Two-mode Dicke model of 10 + 5 qubits

Qubits with Pauli matrices X, Y, Z form groups of N = 10 and 5, and Σₛ sums over group s. They couple to two untruncated modes through q = a + a†, q′ = b + b† and yₛ = ΣₛXᵢ/√Nₛ. In units of a's quantum,
H = a†a + 2.25b†b + 0.25Σ₁Zᵢ + 2Σ₂Zᵢ + 0.3qy₁ + 0.3qy₂ − 0.5q′y₁ + 0.6q′y₂.
Enclose the ground energy E over all spin sectors, and ⟨q²⟩.

Bounds are rounded outwards (lower ones down, upper ones up), and product states' energies are rounded up. Gaps come from the printed numbers.

With |A|² = A†A, a†a = |a − a†|²/4 + q²/4 − 1/2, so the commuting coordinates x = (q, q′, y₁, y₂) have the potential xᵀKx/4, with K = [1, 0, 0.6, 0.6; 0, 2.25, −1, 1.2; 0.6, −1, 0, 0; 0.6, 1.2, 0, 0]. The qubits' splittings are Δ = 0.5, 4. If each group were an oscillator (Holstein–Primakoff), the squared frequencies would be the eigenvalues of diag(1, 2.25, 0.5, 4)(K + diag(0, 0, 0.5, 4)), so z⁴ − 22.3125z³ + 91.873125z² − 59.749375z − 9.5517 = 0 and z ≈ −0.132, 0.979, 4.30, 17.2. A negative root means that ⟨X⟩ = 0 is unstable at large N, so there is no estimate. A product state with ⟨X⟩ = 0.789, −0.064, and each mode in its best Gaussian state, gives E ≤ −12.803. Ritz's method on 19800 permutation-symmetric states about ⟨X⟩ = 0 gives E ≤ −12.972, a gain of C ≈ 0.169.

From below, subtract |A|²/4 for one operator A on each mode and each qubit, as if the ground state were a Gaussian in x.
For a: A = (a − a†) + 0.943q − 0.018q′ + 0.534y₁ + 0.124y₂. Its commutator leaves (0.943 − 1)/2 = −0.0285.
For b: A = 1.5(b − b†) − 0.026q + 1.435q′ − 0.671y₁ + 0.297y₂. Its commutator leaves (2.1525 − 2.25)/2 = −0.04875.
For a qubit of group 1: A = −icY + 0.906(X − y₁/√10) + (0.223q − 0.186q′ + 0.282y₁ + 0.014y₂)/√10. Its own X has the weight 0.906 + (0.282 − 0.906)/10 = 0.8436, so c = 0.5/0.8436 ≈ 0.59270 makes the commutator supply 0.25Z. In the sum over the group, Σ(X − y/√N)² = N − y² and its cross terms cancel, so the group costs 10(c² + 0.906²)/4 ≤ 2.931.
For a qubit of group 2: A = −icY + 2.014(X − y₂/√5) + (0.245q + 0.392q′ + 0.065y₁ + 1.987y₂)/√5. Its own X has the weight 2.014 + (1.987 − 2.014)/5 = 2.0086, so c = 4/2.0086 ≈ 1.9914, and the cost is 5(c² + 2.014²)/4 ≤ 10.028.
Let W's rows be the linear forms in x that end each A. What is left of K is
K + diag(0, 0, 0.906², 2.014²) − WᵀW = [0.000321, −0.000278, 0.000181, 0.000853; −0.000278, 0.002191, −0.000531, −0.000263; 0.000181, −0.000531, 0.00169, −0.000032; 0.000853, −0.000263, −0.000032, 0.004246].
That is positive semidefinite, with the nonzero pivots 3.2e-4, 0.0020, 0.0015, 0.0017, so E ≥ −0.0285 − 0.04875 − 2.931 − 10.028 = −13.03625.

With more digits, and with parts of W left out:
restriction | lower bound | gap/C | time
no x in the modes' A (adiabatic) | −14.429 | 8.6 | 20 ms
W diagonal | −14.712 | 10 | 20 ms
no q or q′ in the qubits' A | −13.237 | 1.6 | 20 ms
no y in the modes' A | −13.631 | 3.9 | 20 ms
no restriction | −13.031 | 0.35 | 20 ms

Re-optimized squares give H + 0.05q² ≥ −12.911 and H − 0.05q² ≥ −13.211. Subtracting E ≤ −12.972 and dividing shows 1.22 ≤ ⟨q²⟩ ≤ 4.78 in the ground state, where a's vacuum has 1.

With one thing changed, and C taken afresh in each row:
change | product state's ⟨X⟩ | its energy | oscillator estimate | E | gap/C
mode–qubit couplings × 0.25 | 0, 0 | −12.5000000 | −12.5144821 | [−12.5144533, −12.5144489] | 3.0e-4
× 0.5 | 0, 0 | −12.50000 | −12.56288 | [−12.56214, −12.56201] | 0.0021
× 0.75 | 0, 0 | −12.5000 | −12.6857 | [−12.6681, −12.6651] | 0.018
× 1.5 | 0.964, −0.278 | −15.062 | unstable | [−15.329, −15.260] | 0.35
× 2 | 0.99, −0.677 | −19.531 | unstable | [−19.846, −19.700] | 0.86
each N × 4 | 0.789, −0.064 | −51.214 | unstable | [−51.436, −51.355] | 0.57
each N × 20 | 0.789, −0.064 | −256.070 | unstable | [−256.291, −256.209] | 0.59